Exact dimer ground states of a spin-(3/2, 3/2, ½) chain with one dimer and a lone spin per cell

Each cell n ∈ ℤ has spins aₙ, bₙ and cₙ of lengths 3/2, 3/2 and ½ (ħ = 1), in that order. With Tₙ = aₙ + bₙ,

H = D + λV, D = Σₙ 0.5 Tₙ², V = Σₙ [cₙ·Tₙ₊₁ + 2 bₙ₊₁·Tₙ].

Singlets on these dimers have energy 0. Bracket the range −λ₋ ≤ λ ≤ λ₊ in which no state is lower.

Bounds are rounded outwards (lower ones down, upper ones up), but values after ≈ are rounded to the nearest. Percentages come from the printed bounds.

If C is a spin, or a sum of spins, outside a dimer of total spin T, and has length at most ℓ, then −r T²/2 ≤ C·T ≤ ℓ T²/2, with r = 1 for ℓ = ½ and ℓ + 1 otherwise, the triplet being the worst case. H ≥ 0 as long as each dimer's term in D pays for its terms in λV.

For λ > 0, the terms of V, grouped by dimer, obey (cₙ₋₁ + bₙ₊₁)·Tₙ + bₙ₊₁·Tₙ ≥ −(3 + 5/2) Tₙ²/2, so λ₊ ≥ 2/11. H is also the sum of the translates of

0.375 T₁² + 0.125 T₂² + λ[c₁·T₂ + 2 b₂·T₁],

which on a₁…b₂ first turns negative at |λ| = 0.1882 for total spin ½, 0.2143 for 3/2, 0.3112 for 5/2 and 0.4197 for 7/2 (and no sooner for any other), so λ₊ ≥ 0.188.

Any state with ⟨λV⟩ < 0 wins once |λ| > ⟨D⟩/|⟨V⟩|. Trial states that gained little or nothing are left out. As a product state that repeats every two cells, couple c₁ + b₃ (spin 2) with a₂ to total spin ½, pointing down, so that ⟨c₁·a₂⟩ = −9/8, ⟨a₂·b₃⟩ = −27/8, ⟨cᶻ₁⟩ = −1/4, ⟨bᶻ₃⟩ = −3/4 and ⟨aᶻ₂⟩ = 1/2; likewise c₂ + b₄ with a₃, pointing up. Per cell this has ⟨D⟩ = 33/8 and ⟨V⟩ = −147/16, so λ₊ ≤ 22/49 ≈ 0.4490. The best state of a finite run, with singlets and unpolarized lone spins elsewhere, gives λ₊ ≤ 0.3501 on a₁…b₂ (total spin ½) and 0.2899 on c₁…b₃ (0). Matrix-product states of bond dimension χ give λ₊ ≤ 0.7960/3.1086 ≤ 0.2561 (χ = 8), 0.7068/2.8802 ≤ 0.2454 (χ = 16) and 0.7017/2.8825 ≤ 0.2435 (χ = 32). The optimally weighted clusters tried, of up to 8 spins, add nothing visible to 0.188. So 0.188 ≤ λ₊ ≤ 0.2435. The upper bound comes from the state with χ = 32, by a separate certificate that is not printed.

For λ < 0, the terms of −V, grouped by dimer, obey −(cₙ₋₁ + bₙ₊₁)·Tₙ − bₙ₊₁·Tₙ ≥ −(2 + 3/2) Tₙ²/2, so λ₋ ≥ 2/7. H is also the sum of the translates of

0.425 T₁² + 0.075 T₂² + λ[c₁·T₂ + 2 b₂·T₁],

which on a₁…b₂ first turns negative at |λ| = 0.3334 for total spin ½, 0.2892 for 3/2, 0.3027 for 5/2 and 0.3376 for 7/2 (and no sooner for any other), so λ₋ ≥ 0.289.

As a product state that repeats every cell, point a₁, b₁, c₁ up. Per cell this has ⟨D⟩ = 6 and ⟨V⟩ = 21/2, so λ₋ ≤ 4/7 ≈ 0.5714. Finite runs give λ₋ ≤ 0.4614 on a₁…b₂ (total spin 3/2) and 0.4004 on c₁…b₃ (2). Matrix-product states give λ₋ ≤ 1.4573/3.8363 ≤ 0.3799 (χ = 4), 0.8529/2.5289 ≤ 0.3373 (χ = 8), 0.7129/2.1623 ≤ 0.3297 (χ = 16) and 0.6850/2.0873 ≤ 0.3282 (χ = 32). Sharing each term among its copies in a cluster, equally or optimally, gives these lower bounds on λ₋:

best cluster tried of each length | equal shares | optimized | short of 0.3282 by | time
a₁…b₂ | 0.230 | 0.289 | 12% | 0.04 s
c₁…b₃ | 0.219 | 0.290 | 12% | 0.08 s
c₁…c₃ | 0.219 | 0.290 | 12% | 0.2 s
b₁…c₃ | 0.219 | 0.290 | 12% | 2 s

So 0.29 ≤ λ₋ ≤ 0.3282. The lower bound comes from the row c₁…b₃, and the upper from the state with χ = 32, by separate certificates that are not printed.